Entropy of a five-state model with exclusions up to second neighbours on the square lattice

Each site of the infinite square lattice is in one of the states a, b, c, d, e. Horizontal, vertical and diagonal neighbours may not form the pairs bb, be, cc, ce, dd, de or ee, in either order. All allowed configurations have weight 1. Bound κ = lim Z^(1/N), where Z sums these weights on a rectangle of N sites with free boundaries. The entropy per site is ln κ.

Bounds are rounded outwards (lower ones down, upper ones up), and the gaps between them come from the printed numbers.

Let λₙ and μₙ be the growth factors of Z per row on an open strip and on a cylinder, with rows of n sites. Building Z column by column instead uses a matrix S that is symmetric, because the weights are mirror symmetric. Rayleigh's principle for S, with half of a strip as trial vector, gives κ^(n−m) ≥ λₙ/λₘ for odd m < n, and tr Sⁿ gives κⁿ ≤ μₙ for even n (Calkin–Wilf).

Each growth factor is the top eigenvalue of a transfer matrix T. Rows equivalent under spatial symmetry, exchanging c with d or exchanging b with c form one class, as do those joined by a slash, which continue alike. Entry (i, j) sums the weights of all rows of class j that can follow one of class i. Rows that are forbidden, or that nothing can follow, are left out.

Strip of 1, on a, b, e: T = [1 3 1; 1 2 0; 1 0 0] has the characteristic factor x² − 4x + 2, so λ₁ = 2 + √2 ≈ 3.4142.
Strip of 2, on aa, ab, ae, bc: T = [1 6 2 6; 1 4 0 2; 1 0 0 0; 1 2 0 0] has the characteristic factor x⁴ − 5x³ − 14x² + 12x + 8, so λ₂ ≈ 6.7785. Closing it changes nothing, so μ₂ = λ₂.
Strip of 3, on aaa, aab, aae, aba/bab, abc, aea/eae, bac, bae, bcb, bcd: T = [1 6 2 6 12 2 6 6 6 6; 1 5 1 4 6 0 4 2 2 2; 1 3 1 0 0 0 0 0 0 0; 1 4 0 4 4 0 2 0 2 0; 1 3 0 2 1 0 1 0 0 0; 1 0 0 0 0 0 0 0 0 0; 1 4 0 2 2 0 3 0 0 1; 1 2 0 0 0 0 0 0 0 0; 1 2 0 2 0 0 0 0 0 0; 1 2 0 0 0 0 1 0 0 0] maps (182, 114, 34, 84, 49, 11, 69, 25, 35, 29) to (2996, 1870, 558, 1378, 810, 182, 1140, 410, 578, 479), so 410/25 ≤ λ₃ ≤ 182/11. Numerically, λ₃ ≈ 16.449.
Cylinder of 3, on aaa, aab, aae/bcd, abc: T = [1 9 9 18; 1 6 0 6; 1 0 0 0; 1 3 0 0] maps (21, 11, 2, 5) to (228, 117, 21, 54), so 21/2 ≤ μ₃ ≤ 228/21. Numerically, μ₃ ≈ 10.720.
Cylinder of 4, on aaaa, aaab, aaae, aabc, abab, abac, abae, abcb, abcd, aeae, bcbc, bcbd: T = [1 12 4 24 6 12 12 24 24 2 6 12; 1 9 1 12 4 6 2 10 6 0 2 2; 1 3 1 0 0 0 0 0 0 0 0 0; 1 6 0 5 2 2 0 2 2 0 0 0; 1 8 0 8 4 4 0 8 0 0 2 0; 1 6 0 4 2 3 0 2 2 0 0 1; 1 2 0 0 0 0 0 0 0 0 0 0; 1 5 0 2 2 1 0 1 0 0 0 0; 1 3 0 2 0 1 0 0 1 0 0 0; 1 0 0 0 0 0 0 0 0 0 0 0; 1 4 0 0 2 0 0 0 0 0 0 0; 1 2 0 0 0 1 0 0 0 0 0 0] maps (229, 119, 21, 57, 91, 58, 16, 42, 27, 8, 31, 18) to (6617, 3429, 607, 1664, 2631, 1683, 467, 1220, 785, 229, 887, 525), so 887/31 ≤ μ₄ ≤ 1664/57. Numerically, μ₄ ≈ 28.950.

Each eigenvalue lies between a Rayleigh quotient and the largest ratio (Tv)ᵢ/vᵢ of a positive vector (Collatz–Wielandt), and what follows uses those enclosures unrounded, or the exact values. The table takes the best m, and gives the least gap so far in ln κ over the entropy, Δ ≈ 0.829 per site. The time at n = 5 includes finding μ₅.
n | m | κ ≥ | κ ≤ | gap/Δ | time
2 | 1 | 1.9853 | 2.6036 | 33% | <0.01 s
3 | 1 | 2.1949 | – | 21% | <0.01 s
4 | 3 | 2.2407 | 2.3196 | 4.2% | 0.01 s
5 | 3 | 2.2758 | – | 2.3% | 0.04 s
6 | 5 | 2.2836 | 2.2954 | 0.62% | 0.4 s
7 | 5 | 2.2890 | – | 0.34% | 0.5 s
8 | 7 | 2.29024 | 2.29210 | 0.098% | 13 s

Parity matters here: λ₃/λ₂ = 2.427 exceeds κ and μ₃^(1/3) = 2.205 is below κ. The trial vector may also weight the states a, b, c, d, e along each side of the strip: (6, 3, 3, 3, 1) lifts √(λ₃/λ₁) from 2.1949 to 2.2869, and (2, 1, 1, 1, 0) lifts √(λ₅/λ₃) from 2.27585 to 2.29127.

Altogether 2.29127 ≤ κ ≤ 2.29210, so 0.82910 ≤ ln κ ≤ 0.82947. With activities exp(∓0.1) for state a, μ₈ gives κ ≤ 2.15552 and κ ≤ 2.43986. By convexity, with κ ≥ 2.29127, its share ρ of the sites obeys 0.610 ≤ ρ ≤ 0.629.